Li²⁺ in a spherical cavity with a screening cloud: Temple and Lehmann bounds

In atomic units, H = −½∇² − 3/r + 1.5 − 0.125r² acts in the 3D continuum region r < 2, with ψ = 0 at r = 2. The terms after the first two are the potential of a uniform cloud of charge −2 that fills the ball. Enclose E, the lowest level with ℓ = 0. Levels are counted within that sector.

Bounds, including intermediate ones, are rounded outwards (lower ones down, upper ones up). Gaps and percentages come from the printed numbers.

If E < ρ ≤ E₂, the second level, then (H − E)(H − ρ) ≥ 0. That gives Temple's E ≥ ⟨H⟩ − variance/(ρ − ⟨H⟩) whenever ⟨H⟩ < ρ. The terms 1.5 − 0.125r² are at least 1. Removing the wall at r = 2 lowers every level, to the Coulomb level n = 2, so E₂ ≥ −3²/(2·2²) + 1 = −0.1250. A share 0.96 of the kinetic energy holds −3/r above its level n = 1, −4.5/0.96. The other 0.04 sees the empty cavity, whose second level exceeds 4.934, so E₂ ≥ 0.04·4.934 − 4.5/0.96 + 1 ≥ −3.491. The tangent 3/r ≤ (1/8)/r² + 18 turns the empty cavity's Bessel order 1/2 into 0. That function's second positive zero exceeds 5.52, so E₂ ≥ 5.52²/8 − 18 + 1 ≥ −13.20. Rounding down, take ρ = −0.2.

Put r = 2x and write the radial function as f(x). On 0 < x < 1,
  Hf = [−x f″ − 2f′ − (12 − 12x + 4x³)f]/(8x).
The measure is x² dx, and f needs f(1) = 0. The first four basis functions are
  f₁ = 1 − x,  Hf₁ = −(5/4)/x + 3 − (3/2)x − ½x² + ½x³
  f₂ = x − x²,  Hf₂ = −(1/4)/x − 3/4 + 3x − (3/2)x² − ½x³ + ½x⁴
  f₃ = x² − x³,  Hf₃ = −3/4 + 3x² − (3/2)x³ − ½x⁴ + ½x⁵
  f₄ = x³ − x⁴,  Hf₄ = −(3/2)x + x² + 3x³ − (3/2)x⁴ − ½x⁵ + ½x⁶
i, j | ⟨fᵢ, fⱼ⟩ | ⟨fᵢ, Hfⱼ⟩ | ⟨Hfᵢ, Hfⱼ⟩
1, 1 | 1/30 | −4/105 | 1319/5040
1, 2 | 1/60 | −1/140 | 1027/10080
2, 2 | 1/105 | 1/252 | 725/11088
1, 3 | 1/105 | −1/5040 | 1499/27720
2, 3 | 1/168 | 29/5040 | 4307/73920
3, 3 | 1/252 | 373/55440 | 10763/160160
1, 4 | 1/168 | 1/630 | 433/10560
2, 4 | 1/252 | 307/55440 | 16685/288288
3, 4 | 1/360 | 59/9240 | 212911/2882880
4, 4 | 1/495 | 4481/720720 | 6847/80080

Alone, f₁ has ⟨H⟩ = −8/7 ≈ −1.143 and variance 6.545. Subtracting 6.545/0.943 ≈ 6.94 gives E ≥ −8.09.
The 2×2 secular equation 21ε² − 4ε − 107 = 0 has roots −2.1640 and 2.3546 (rounded up), so E ≤ −2.1640. Lehmann's vector, which maximizes the Temple bound, is near
  f = 2f₁ − f₂ = 2 − 3x + x²,
  Hf = −(9/4)/x + 27/4 − 6x + ½x² + (3/2)x³ − ½x⁴,
with ⟨H⟩ = −151/96 ≈ −1.573 and variance 6.775. Subtracting 6.775/1.373 ≈ 4.934 gives E ≥ −6.51.
The 3×3 secular equation 792ε³ − 5952ε² − 12324ε + 29197 = 0 has roots −2.7912, 1.4997 and 8.8068 (rounded up), so E ≤ −2.7912. Lehmann's vector is near
  f = 3f₁ − 6f₂ + 4f₃ = 3 − 9x + 10x² − 4x³,
  Hf = −(9/4)/x + 21/2 − (45/2)x + (39/2)x² − (3/2)x³ − 5x⁴ + 2x⁵,
with ⟨H⟩ = −805/341 ≈ −2.361 and variance 6.980. Subtracting 6.980/2.161 ≈ 3.230 gives E ≥ −5.60.
The 4×4 secular equation ε⁴ − 25.33566ε³ + 94.72436ε² + 334.9938ε − 607.1471 ≈ 0 has roots −2.9946, 1.4394, 7.1272 and 19.764 (rounded up), so E ≤ −2.9946. Lehmann's vector is near
  f = 3f₁ − 11f₂ + 15f₃ − 7f₄ = 3 − 14x + 26x² − 22x³ + 7x⁴,
  Hf = −1/x + 6 − 27x + 53x² − (73/2)x³ − (5/2)x⁴ + 11x⁵ − (7/2)x⁶,
with ⟨H⟩ = −7979/2678 ≈ −2.979 and variance 2.784. Subtracting 2.784/2.779 ≈ 1.002 gives E ≥ −3.99.

More polynomials close the gap, which is given relative to Δ = E₂ − E ≈ 4.47:
functions | Ritz upper | Temple with Ritz's vector | Lehmann lower | gap/Δ | seconds
1 | −1.1 | −8.1 | −8.1 | 1.6 | 0.002
2 | −2.1 | −7.7 | −6.3 | 0.94 | 0.002
3 | −2.7 | −6.0 | −5.5 | 0.63 | 0.003
4 | −2.99 | −4.02 | −3.90 | 0.20 | 0.004
6 | −3.0338 | −3.0509 | −3.0429 | 0.0020 | 0.007
8 | −3.034064 | −3.034121 | −3.034088 | 5.4e-6 | 0.01
11 | −3.03406518953 | −3.03406519067 | −3.03406518988 | 7.8e-11 | 0.02

The lower bound that each floor gives, with four functions (the last is min Hψ/ψ for a polynomial with one node):
floor | ρ | Lehmann
free atom | −0.125 | −3.867
shared kinetic energy | −3.491 | no bound
inverse-square tangent | −13.2 | no bound
local energy | 1.43 | −3.155
At ρ = −0.2, raising the lower bound from −3.90 to −3.03406518988 closes 95.2% of the 4-function gap.

Local-energy bounds on the lowest level at four values of ℓ:
ℓ | lower | upper
0 | −3.0341 | −3.0340
1 | 0.8518 | 0.8519
2 | 2.9222 | 2.9223
3 | 5.0607 | 5.0608
So E lies below every level of ℓ = 1, 2 and 3.